The low levels of an electron and 13 charges in a centred icosahedron

Centre 1 (charge 6) is at the origin; centres 2–13 (charge −0.25) are 3 from the origin along the cyclic shifts of (0,±2,±(√5+1)). They are held fixed. An electron in ℝ³, at distances r₁, …, r₁₃ from them, has H = −½Δ − 6/r₁ + 0.25/r₂ + … + 0.25/r₁₃ in atomic units. Which levels lie below −0.72, and in what order?

Bounds are rounded outwards (lower ones down, upper ones up). Gaps come from the printed bounds.

The point group Ih makes the sites within {2–13} equivalent. Its 10 symmetry sectors are named here by a function that belongs to each, about the centroid, (s) being the invariant one; (x,y,z) and (P₃ about a fivefold axis) are 3-fold, and (xy) is 5-fold. The second level of (s) is called 2(s). One s orbital on each of the 13 sites spans 2×(s), (x,y,z), (xy) and (P₃ about a fivefold axis).

Charge 6 alone has shells at −18, −9/2 and −2, and the others add 1.00 at its site. First-order perturbation theory within each shell is uncertified, and its states, described in brackets, needn't resemble the true ones. Matched to each sector's levels by rank, it puts 1(s) (1s) near −17.00, 2(s) (2s) near −3.500, 1(x,y,z) (2p) near −3.500, 3(s) (3s) near −1.020, 2(x,y,z) (3p) near −1.014 and 1(xy) (3d) near −1.005.

By Birman–Schwinger, the levels below −(1.2)²/2 are as many as the eigenvalues above 1.2 of Σ ZᵢPᵢₙ/n, where Zᵢ is site i's charge and Pᵢₙ projects on its shell n of Sturmians (hydrogen orbitals with exponent 1.2) in the inner product of −½Δ + 0.72. Past shell N, 0 ≤ 1/n ≤ 1/(N+1). The count is largest with 1/(N+1) for the charge 6 and 0 for the negative ones, and smallest the other way round. The larger count is finite once 6/(N+1) < 1.2, from N = 5 on. Interval arithmetic gives these numbers of levels in each sector, and of states in all:
N | (s) | (x,y,z) | (xy) | others | states | time
2 | ≥2 | ≥1 | ≥0 | ≥0 | ≥5 | 6 ms
3 | ≥2 | ≥1 | ≥0 | ≥0 | ≥5 | 7 ms
4 | ≥2 | ≥1 | ≥1 | ≥0 | ≥10 | 9 ms
6 | 3 | 2 | 1 | 0 | 14 | 30 ms
So exactly 14 states, not counting spin, lie below −0.72.

Moving the exponent from 1.2 until a count changes encloses each level E.
level | N=4 (60 ms) | N=8 (0.1 s) | N=14 (1.5 s) | functions | last gap/(−E)
1(s) | [−18.1, −14.5] | [−18, −16] | [−17.47, −16.67] | 188 | 5%
2(s) | [−4.30, −2.72] | [−3.67, −3.14] | [−3.64, −3.33] | 188 | 9%
3(s) | [−1.46, −0.64] | [−1.13, −0.82] | [−1.08, −0.91] | 188 | 19%
1(x,y,z) | [−4.44, −2.82] | [−3.95, −3.32] | [−3.62, −3.45] | 404 | 5%
2(x,y,z) | [−1.45, −0.64] | [−1.21, −0.85] | [−1.13, −0.96] | 404 | 18%
1(xy) | [−1.72, −0.73] | [−1.26, −0.94] | [−1.053, −0.995] | 614 | 6%
Of 11 pairs of levels in different sectors, these columns order 7, 7 and 7. N = 14 proves 1(s) < (2(s), 1(x,y,z), overlapping) < (2(x,y,z), 3(s), 1(xy), not fully ordered).

The counts are also what Lehmann's method needs. If (H−λ)(H+0.72) is negative on the span of m independent trial functions of a sector, the top m of its counted levels lie above λ. With Ritz's upper bounds, even-tempered s, p, d and f Gaussians of that symmetry give
1(s) in [−17.00092, −16.99997], 2(s) in [−3.50088, −3.49998] and 3(s) in [−1.0287, −1.0260] (96 functions, 33 s);
1(x,y,z) in [−3.50037, −3.49997] and 2(x,y,z) in [−1.0199, −1.0180] (105 functions, 307 s);
1(xy) in [−1.0116, −1.0069] (116 functions, 309 s).
Taking the better of each pair of bounds, 1(s) < (2(s), 1(x,y,z), overlapping) < 3(s) < 2(x,y,z) < 1(xy).

Among the pairs of levels in different sectors that the first-order estimate orders, these bounds confirm 10 and reverse none.

With all lengths times 1.5, N = 14 gives 1(s) in [−18.0, −16.8], 2(s) in [−3.95, −3.63], 1(x,y,z) in [−4.04, −3.74], 3(s) in [−1.38, −1.21], 2(x,y,z) in [−1.45, −1.25] and 1(xy) in [−1.42, −1.31]. These enclosures don't show that any pair changes order.